12 + 12 unequal charges on the sphere S² with the Coulomb repulsion 1/r

24 classical particles lie on the unit sphere in ℝ³: 12 of kind A with charge q = 1 and 12 of kind B with charge q = 6. A pair at chord distance r has the energy qq′ times 1/r. Enclose the lowest total energy E₀.

Bounds are rounded outwards (lower ones down, upper ones up). Unless stated otherwise, gaps come from the printed bounds, and shares of the gap are rounded so that they add up.

With t = x·y = 1 − r²/2, two unit charges have f(t) = 1/(2 − 2t)^(1/2). The zonal polynomials of S² are P₁ = t, P₂ = (3t² − 1)/2, P₃ = (5t³ − 3t)/2, P₄ = (35t⁴ − 30t² + 3)/8, … By the addition theorem, Σ_ij z_i z_j P_k(t_ij) ≥ 0 for any weights z.

First take z = q. Then any h = Σ c_k P_k ≤ f with c₁, c₂, … ≥ 0 gives E₀ ≥ [7056c₀ − 444h(1)]/2, as Σq = 84 and Σq² = 444. That is the Delsarte–Yudin problem for M = 588/37 ≈ 15.892 equal particles. If their low multipoles vanished, a particle's partners would have Σ t^j = M⟨t^j⟩ − 1, with the uniform average ⟨t^j⟩, that is −1, 4.2973, −1, 2.1784, −1, 1.2703, … The best h of degree m touches f at the nodes t of their Gauss or Radau rule, with weights w, and proves 222 Σ w f. The table uses the unrounded t and w.
m | t (w) | f(t) | lower bound
1 | −0.067 (14.89) | 0.6845 | 2262
2 | −1 (3.66), 0.237 (11.23) | 0.5000, 0.8097 | 2424
3 | −0.617 (7.21), 0.449 (7.68) | 0.5560, 0.9527 | 2514.7
4 | −1 (1.54), −0.375 (7.23), 0.533 (6.12) | 0.5000, 0.6029, 1.034 | 2543.9
5 | −0.824 (3.48), −0.184 (6.16), 0.573 (5.25) | 0.5236, 0.6497, 1.082 | 2554.1

A single h touches f at the same t for all pairs, whatever their charges. Instead give pairs of the kinds a and b their own h_ab = c_ab + Σ G_k[a, b] P_k ≤ f. If the matrices G_k are positive semidefinite, each multipole term T_k = ½ Σ_ij q_i q_j G_k[a_i, a_j] P_k(t_ij) is nonnegative, and E is a constant plus Σ_pairs qq′(f − h_ab) + Σ T_k. A certificate of degree 4, checked in interval arithmetic, is
h_AA = 0.84862 + 0.6538 P₁ + 0.4497 P₂ + 0.3093 P₃ + 0.1647 P₄
h_AB = 0.85017 + 0.5949 P₁ + 0.3682 P₂ + 0.2017 P₃ + 0.0782 P₄
h_BB = 0.83719 + 0.5414 P₁ + 0.3015 P₂ + 0.1356 P₃ + 0.0383 P₄
The G_k pass an exact positivity test, with determinants 6.1×10⁻⁵, 1.3×10⁻⁵, 0.0013, 0.00019. The constant is qq′c_ab for each pair, less ½q² Σ_k G_k[a, a] for each particle:
E₀ ≥ 66 × 0.84862 + 864 × 0.85017 + 2376 × 0.83719 − 6 × 1.5775 − 216 × 1.0168 = 2550.62544.

Semidefinite programs give the best certificates. The middle columns are the dual optimum's nearest shell with at least 0.05 partners, as t (partners), and are uncertified.
degree | A around A | A around B | B around B | lower bound | seconds
1 | 0.039 (11) | −0.022 (12) | −0.087 (11) | 2263 | 0.05
2 | 0.385 (9.39) | 0.302 (8.8) | 0.208 (8.36) | 2426 | 0.07
4 | 0.746 (7.36) | 0.626 (4) | 0.48 (4.91) | 2550.7 | 0.2
6 | 0.864 (3.7) | 0.704 (3.18) | 0.505 (4.41) | 2568.72 | 0.2
8 | 0.888 (1.67) | 0.727 (3.43) | 0.499 (4.27) | 2571.04 | 0.4
13 | 0.893 (0.25) | 0.747 (3.6) | 0.511 (3.58) | 2573.121 | 0.7
22 | 0.892 (0.24) | 0.747 (3.62) | 0.512 (3.55) | 2573.129 | 1.3

The best of 800 numerical descents (point group Cs) has its nearest pairs in these ranges (up to four in a row).
pairs | t (partners) | energy of all such pairs
A around A | 0.91 to 0.89 (1), 0.78 (0.17), 0.64 to 0.63 (0.33), 0.55 (0.33) | 56.6775
A around B | 0.77 to 0.72 (3.17), 0.63 (0.08), 0.43 to 0.35 (1), 0.18 to −0.19 (3.58) | 734.1511
B around B | 0.56 to 0.48 (3.5), 0.2 (0.67), 0.08 to 0.07 (1.33), −0.24 (0.67) | 1783.2041
So 2573.129 ≤ E₀ ≤ 2574.033. Relative to the correlation energy (the 732.0 saved over random positions), the gap is 2.7% with a single h of degree 5, and with matrices 42% at degree 1, 20% at 2, 3.2% at 4, 0.73% at 6, 0.41% at 8, 0.12% at 13 and 0.12% at 22.

From unrounded values, the last gap comes from f − h on BB pairs (17%), f − h on AB pairs (13%), T₄ (8%), T₃ (8%) and other terms, each no larger (54% in all). In the degree-22 certificate, the top eigenvectors of G₁, G₂, …, times the charges, weight a B 5.13, 4.35, 3.46, 2.51, 1.54, 0.62, −0.22, −0.93 times as much as an A, against the charge ratio 6.